A strict-correlation bound on the ground state of five electrons hopping on 9 sites of a honeycomb lattice

A finite lattice model has five spin-polarized electrons, at most one per site. Along two unit vectors at 60°, the sites are A (3,0), B (4,0), C (4,1), D (2,2), E (3,2), F (0,3), G (1,3), H (3,3), J (2,4):

     A B
        C
     D E
  F G   H
       J

The softened Coulomb pair energy 180/(r + 1) is rounded to w = 90, 66, 60, 49, 45, 40, 39 at squared distances r² = 1, 3, 4, 7, 9, 12, 13. A trap 4r² around D gives the rounded site energies v = A 12, B 16, C 12, D 0, E 4, F 12, G 4, H 12, J 16. With n_i counting the particles on site i, the Hamiltonian is Ĥ = T + Σ v_i n_i + W, where W is the total repulsion and T hops with amplitude −t = −15 along the bonds AB, BC, CE, DE, DG, EH, FG, HJ. E₀ is its lowest eigenvalue.

Bounds are rounded outwards (lower ones down, upper ones up). Gaps come from the printed numbers.

The pair energies are
   B  C  D  E  F  G  H  J
A 90 66 66 60 45 49 45 39
B    90 60 66 39 45 49 40
C       66 90 40 49 66 49
D          90 66 90 66 60
E             49 66 90 66
F                90 45 49
G                   60 66
H                      90

Upper bounds. Without hopping, a best configuration (list of occupied sites) is ACDFJ, with repulsion 66 + 66 + 45 + 39 + 66 + 40 + 49 + 66 + 60 + 49 = 546 and site energy 52, so E₀ ≤ 598. A trial vector from diagonalizing 126 states gives E₀ ≤ 546.22, with ⟨n⟩ = A 0.86, B 0.37, C 0.69, D 0.49, E 0.25, F 0.95, G 0.34, H 0.28, J 0.76 (rounding makes them total 4.99). Gaps are relative to the 51.78 that hopping gains.

Lower bounds. For any potential u, Ĥ = (T + Σ (v_i + u_i) n_i) + (W − Σ u_i n_i). The first part describes free fermions, and is at least the sum of its lowest filled levels, which are rounded down here. The second is classical, and is at least its minimum over the 126 configurations.
1. Take u = 0. The filled levels sum to −25.11 − 12.75 − 5.48 + 2.33 + 9.12 = −31.89. The classical minimum is 531, at ABFHJ. So E₀ ≥ 499.11 (gap 91%).
2. Take u = −v, which leaves bare hopping. The filled levels sum to −30.80 − 21.22 − 18.13 − 8.55 + 0.00 = −78.70. The classical minimum is 546 + 52 = 598, at ACDFJ (tied with ACFGJ and ACFHJ). So E₀ ≥ 519.30 (gap 52%).
3. Take the mean field of the trial occupations, Σ_{j≠i} w_ij ⟨n_j⟩, rounded and shifted: u = (22, 76, 49, 98, 121, 0, 100, 83, 16). The filled levels sum to 9.55 + 28.47 + 29.85 + 52.96 + 82.50 = 203.33. The classical minimum is 682 − 478 = 204, at BDEGH. So E₀ ≥ 407.33 (gap 268%).
4. Maximize over u, which is Kohn–Sham theory with the strictly correlated functional, and round: u = (12, 25, 28, 54, 54, 0, 44, 33, 14). The filled levels sum to 5.87 + 11.76 + 17.98 + 27.36 + 37.26 = 100.23. The classical minimum is 543 − 105 = 438, at ABEFJ (tied with ABEGJ, ACDFJ, ACFGH, BCDFJ, BDEFJ and BDFHJ). So E₀ ≥ 538.23 (gap 15%).

Before u is rounded, mixtures of the free ground states and of the classical minima share one density, A 0.87, B 0.40, C 0.64, D 0.45, E 0.31, F 0.93, G 0.35, H 0.33, J 0.72 (uncertified). The determinant of the filled levels is itself a trial state, with energy at most 548.0. The gap of 7.99 has two sources: the trial vector lies 1.27 above step 4's sum of levels and 6.72 above its classical minimum. Eight of the vector's likeliest configurations are
configuration | repulsion W | Σu | W − Σu above its minimum | probability
ACDFJ | 546 | 108 | 0 | 0.208
ACFGJ | 542 | 98 | 6 | 0.108
ACEFJ | 553 | 108 | 7 | 0.073
ACDFH | 571 | 127 | 6 | 0.065
ABDFJ | 554 | 105 | 11 | 0.065
ABEFJ | 543 | 105 | 0 | 0.055
ACFGH | 555 | 117 | 0 | 0.054
BCDFJ | 559 | 121 | 0 | 0.045

Changing the hopping, with u optimized anew and each gap relative to that hopping's gain:
t | E₀ ≥, with u = 0 | E₀ ≥, best u | E₀ ≤ | gap
2 | 559.7 | 593.11 | 594.79 | 52%
5 | 548.4 | 582.16 | 586.28 | 35%
15 | 499.1 | 538.23 | 546.22 | 15%
20 | 473.3 | 514.63 | 523.45 | 12%
50 | 316.7 | 364.41 | 375.36 | 4.9%
200 | −469.8 | −416.42 | −404.37 | 1.2%